A particle in a floor plan of twelve rectangles

· · · A ·
· · · B C
D E F G ·
H I J K ·
· · L · ·

The columns are 1, 2, 2, 1 and 1 wide, and the rows, from the top, 3, 2, 2, 3 and 3 high. Bound the lowest eigenvalue λ of the continuum −∇² in the lettered region, with ψ = 0 on its walls. Then bound the probabilities of some well-occupied rectangles.

Bounds, including those on probabilities, are rounded outwards (lower ones down, upper ones up). Gaps and the probabilities' ranges come from the printed bounds.

Enlarging the region lowers λ, so the enclosing 7×13 box gives λ ≥ π²(1/49 + 1/169) ≥ 0.2598. Rounding it into a disc of the same area 43 also lowers it (Faber–Krahn), so λ ≥ 2.4048²π/43 ≥ 0.4225. Along a wall-to-wall chord of length ℓ, the kinetic energy is at least π²/ℓ² per unit probability. Summed over the axis-parallel chords through a point, 1/ℓ² is 1/100 + 1/36 = 17/450 in G and K; 1/64 + 1/36 = 25/576 in F and J; 1/36 + 1/25 = 61/900 in D, E, H and I; 1/100 + 1/4 = 13/50 in B; 1/64 + 1/4 = 17/64 in L; 1/4 + 1/4 = 1/2 in C; and no less in A. So λ ≥ 17π²/450 ≥ 0.3728.

The inscribed 6×5 rectangle DEFGHIJK gives λ ≤ 61π²/900 ≤ 0.6690. A better trial state mixes the normalized ground states of two rectangles, each extended by zero: u₁ on DEFGHIJK (6×5, level 0.6690) and u₂ on FJL (2×8, level 2.622). Where they overlap, (∫uᵢuⱼ, ∫∇uᵢ·∇uⱼ) is (0.473, 0.203) for u₁u₂. These are rounded to the safe side, and ψ = 50u₁ + 3u₂ has ∫ψ² ≥ 2650.9 and ∫|∇ψ|² ≤ 1756.998, so λ ≤ 0.6628.

Hersch's method gives each shared edge its own number p, and adds p∫ψ² over that edge to the energy on one side and −p∫ψ² on the other, which changes nothing in total. Each rectangle then separates into intervals with these Robin coefficients at their ends (∞ at walls), and λ is at least the lowest rectangle's level. The table gives each interval's two coefficients and its ground state, with rounded constants and coordinates measured within the rectangle, and adds up the exact levels, each rounded down.

rectangle | x ends: ground state | y ends: ground state | level ≥
A | (∞, ∞): sin(πx) | (−3.04, ∞): sinh(3.04(3−y)) | 9.869 − 9.242 = 0.627
B | (∞, 1.55): sin(2.19x) | (−2.04, 3.04): sinh(2.04(2−y) + 0.81) | 4.784 − 4.161 = 0.623
C | (−1.55, ∞): sinh(1.36(1−x)) | (∞, ∞): sin(πy/2) | −1.843 + 2.467 = 0.624
D | (∞, −0.92): sin(0.486x) | (−0.2, ∞): sin(0.632(2−y)) | 0.236 + 0.399 = 0.635
E | (0.92, 0.01): sin(0.532x + 0.52) | (−0.25, ∞): sin(0.583(2−y)) | 0.283 + 0.339 = 0.622
F | (−0.01, 0.8): sin(0.497(2−x) + 0.56) | (−0.22, ∞): sin(0.613(2−y)) | 0.247 + 0.375 = 0.622
G | (−0.8, ∞): sin(0.759(1−x)) | (−0.36, 2.04): sin(0.222(2−y) + 0.11) | 0.576 + 0.049 = 0.625
H | (∞, −0.92): sin(0.486x) | (∞, 0.2): sin(0.627y) | 0.236 + 0.392 = 0.628
I | (0.92, −0.09): sin(0.458x + 0.46) | (∞, 0.25): sin(0.647y) | 0.209 + 0.418 = 0.627
J | (0.09, 0.94): sin(0.584(2−x) + 0.56) | (1.35, 0.22): sin(0.530y + 0.37) | 0.340 + 0.280 = 0.620
K | (−0.94, ∞): sin(0.422(1−x)) | (∞, 0.36): sin(0.685y) | 0.177 + 0.469 = 0.646
L | (∞, ∞): sin(πx/2) | (∞, −1.35): sinh(1.35y) | 2.467 − 1.821 = 0.646

Hence λ ≥ 0.620, set by J. Subdividing tightens this. Each row below uses the optimal p on its grid for the lower bound, and Rayleigh–Ritz with piecewise biquadratic functions for the upper one. Graded parts grow as 1:3:5:… from both ends.

parts per side | numbers p | functions | lower | upper | gap/upper | time
1 | 14 | 29 | 0.624 | 0.649 | 3.9% | 6 ms
2 equal | 76 | 153 | 0.629 | 0.643 | 2.2% | 20 ms
4 equal | 344 | 689 | 0.6345 | 0.6414 | 1.1% | 30 ms
8 equal | 1456 | 2913 | 0.6376 | 0.6408 | 0.50% | 0.1 s
8 graded | 1456 | 2913 | 0.6391 | 0.6405 | 0.22% | 0.1 s
16 graded | 5984 | 11969 | 0.64000 | 0.64041 | 0.064% | 0.5 s

The certificate's 0.620 closes 91% of the gap between Faber–Krahn's 0.4225 and the upper bound 0.64041.

Add a potential ±v where the ground state has probability P. As a trial state it gives λ(±v) ≤ λ ± vP, so with λ ≤ 0.64041, Hersch's lower bounds on λ(+v) and λ(−v) confine P.

place | v | λ(+v) ≥ | λ(−v) ≥ | proved range of P | best trial state
J | 0.05 | 0.65752 | 0.62124 | 34.2% to 38.4% | 36.2%
I | 0.05 | 0.65510 | 0.62376 | 29.3% to 33.3% | 31.4%
F | 0.1 | 0.65261 | 0.62578 | 12.2% to 14.7% | 13.4%
E | 0.1 | 0.65208 | 0.62631 | 11.6% to 14.1% | 12.9%